The dipole moment μ_z of H₃NO from energy bounds alone

H₃NO has N–O in that order along the threefold axis z, and one H in the yz plane. It has N–H = 1.05 Å, N–O = 1.32 Å and ∠HNO = 116°. Ĥ is the Coulomb Hamiltonian of 12 electrons (6 more are frozen) in 9 orbitals: 4a₁² 1e⁴ 5a₁² 2e⁴ of Hartree–Fock (RHF) in cc-pVDZ, and the lowest 3 of the 4 virtual combinations closest to the STO-3G space. Its rounded integrals define a finite-basis problem, not the continuum one. Energies are in mEh, with totals counted from E(RHF) = −130.946 Eh. The Fock levels are 4a₁ −1075, 1e −731 (59% on N), 5a₁ −582 (62% on O), 2e −365 (90% on O), 6a₁ 482 (59% on H) and 3e 510 (58% on H). Percentages are uncertified weights of orbitals on sets of like atoms and, below, of vectors in excitations i → a of the RHF determinant (only the largest are listed).

ψ is the lowest of 1292 ¹A′ states (in Cs), and A is the dipole moment μ_z, Σqz over all charges q, about the centre of nuclear charge (in D). Operators are projected on these states. Enclose ⟨A⟩ in ψ from the concavity of the lowest energy of Ĥ + λA, using a sharp floor under the second level and these trial states, found anew at each λ in fixed orbitals: Ritz vectors in the Hartree–Fock determinant's Krylov spaces. Bounds are rounded outwards. Widths are taken from the printed bounds; other table entries, intermediate steps and diagnostics use unrounded values.

As exceptions, the worked example's bounds on ⟨A⟩, its δ, each λ* and ratios quoted in the text come from the printed numbers. The Ritz bound U is rounded up, and Temple's L down.

Shell by shell, RHF gives −2.633 (frozen electrons) + 2×0.915 (4a₁) + 4×2.728 (1e) − 2×2.089 (5a₁) − 4×2.863 (2e) ≈ −5.52. A's spectrum lies between A₋ = −12 and A₊ = 40.9. With ψ as a trial state, the lowest ¹A′ level of Ĥ + λ(A + 5.5) obeys E₀(λ) ≤ E₀(0) + λ(⟨A⟩ + 5.5). So ⟨A⟩ is enclosed by a Ritz bound U ≥ E₀(0) and Temple's L = E − σ²/(β − E) ≤ E₀(±λ), where E and σ are a trial state's mean energy and spread. β is the second level (at λ = 0, 85% 2e → 6a₁) rounded down, and is proved by an untimed Cholesky factorization after lifting the lowest state. λ is in mEh per D.

Krylov 4 (4 functions) has U = −57.961. At λ = 5, L = −57.7696 − 19.669²/(505 + 57.7696) ≈ −58.458, so ⟨A⟩ ≥ −5.5 + (−58.458 + 57.961)/5 ≈ −5.60. At λ = −5, L = −59.0322 − 24.522²/(442 + 59.0322) ≈ −60.233, so ⟨A⟩ ≤ −5.5 + (−57.961 + 60.233)/5 ≈ −5.04.
λ | E | σ | β | L | ⟨A⟩
−20 | −68.648 | 46.2 | 339 | −73.877 | ≤ −4.70
−10 | −61.083 | 30.5 | 408 | −63.062 | ≤ −4.98
−5 | −59.032 | 24.5 | 442 | −60.233 | ≤ −5.04
−2 | −58.279 | 21.9 | 461 | −59.207 | ≤ −4.87
−1 | −58.102 | 21.3 | 468 | −58.964 | ≤ −4.49
0 | −57.961 | 20.7 | 474 | −58.770 | –
1 | −57.855 | 20.3 | 480 | −58.622 | ≥ −6.17
2 | −57.784 | 20.0 | 486 | −58.518 | ≥ −5.78
5 | −57.770 | 19.7 | 505 | −58.458 | ≥ −5.60
10 | −58.385 | 21.3 | 534 | −59.148 | ≥ −5.62
20 | −61.848 | 29.3 | 586 | −63.174 | ≥ −5.77

Summed over excited states, the uncertified curvature −E₀″(0) is χ = 2×2.56²/581 (89% 2e → 3e) + 2×2.11²/722 (88% 5a₁ → 6a₁) + 2×1.23²/992 (69% 1e → 3e) + 2×0.781²/1236 (72% 4a₁ → 6a₁) + … ≈ 0.0396. If the uncertainty δ = U − L(0) = 0.809 and χ stayed constant, ±λ would give a width of 2δ/λ + χλ, which is least, 0.51, at λ* = √(1.618/0.0396) ≈ 6.4. Of the actual 0.56, rounding aside, about 52% comes from the errors of L, 36% from curvature and the rest from the error of U. Upper bounds E cannot replace L: doing so at λ = ±0.5 would claim [−5.385, −5.368], and miss the true −5.357.

For each trial space, trying round λ in a range set by λ*, the excitation gap and A's spread, and with the width in units of 0.161, the distance from RHF's −5.518 to the uncertified true −5.357:
trial | dimension | ms each | δ | λ* | best λ tried | lower | upper | width
RHF | 1 | <0.1 | 220 | 110 | 100, −20 | −10 | 12 | 140
Krylov 2 | 2 | 1 | 19 | 31 | ±20 | −6.6 | −3.4 | 20
Krylov 4 | 4 | 3 | 0.81 | 6.4 | ±5 | −5.60 | −5.04 | 3.5
Krylov 6 | 6 | 4 | 0.12 | 2.5 | ±2 | −5.45 | −5.22 | 1.4
Krylov 8 | 8 | 5 | 0.026 | 1.1 | ±1 | −5.397 | −5.304 | 0.58
Krylov 12 | 12 | 8 | 0.00041 | 0.14 | ±0.2 | −5.363 | −5.350 | 0.081

From Krylov 4 to Krylov 12, δ shrinks 2000-fold and the width 43-fold. The RHF value, −5.5177, is first excluded by Krylov 6, and Krylov 12 proves that correlation in this space raises ⟨A⟩ by 0.154 to 0.168 D. ⟨A⟩ is negative, as Krylov 2 is the first to prove. Of the uncertified shift, 0.161, changes of occupation (chiefly 4a₁ −0.009, 1e −0.044, 2e −0.012, 6a₁ +0.017 and 3e +0.050) supply 0.166. The other −0.005 is off-diagonal, A_pq times the density matrix, with its largest terms from 1e–2e (4×2.20×(−0.00981) ≈ −0.086), 2e–3e (4×1.59×0.00924 ≈ 0.059) and 5a₁–6a₁ (2×1.25×0.0145 ≈ 0.036).

Varying N–O, with new orbitals, Krylov 12 gives:
N–O | RHF value | β − U | δ | λ | lower | upper
1.10 Å | −4.23 | 513 | 0.00068 | ±0.2 | −4.009 | −3.991
1.32 Å | −5.52 | 532 | 0.00041 | ±0.2 | −5.363 | −5.350
1.50 Å | −5.54 | 301 | 0.0012 | ±0.2 | −5.432 | −5.406

So ⟨A⟩ falls at each step from 1.10 Å to 1.50 Å.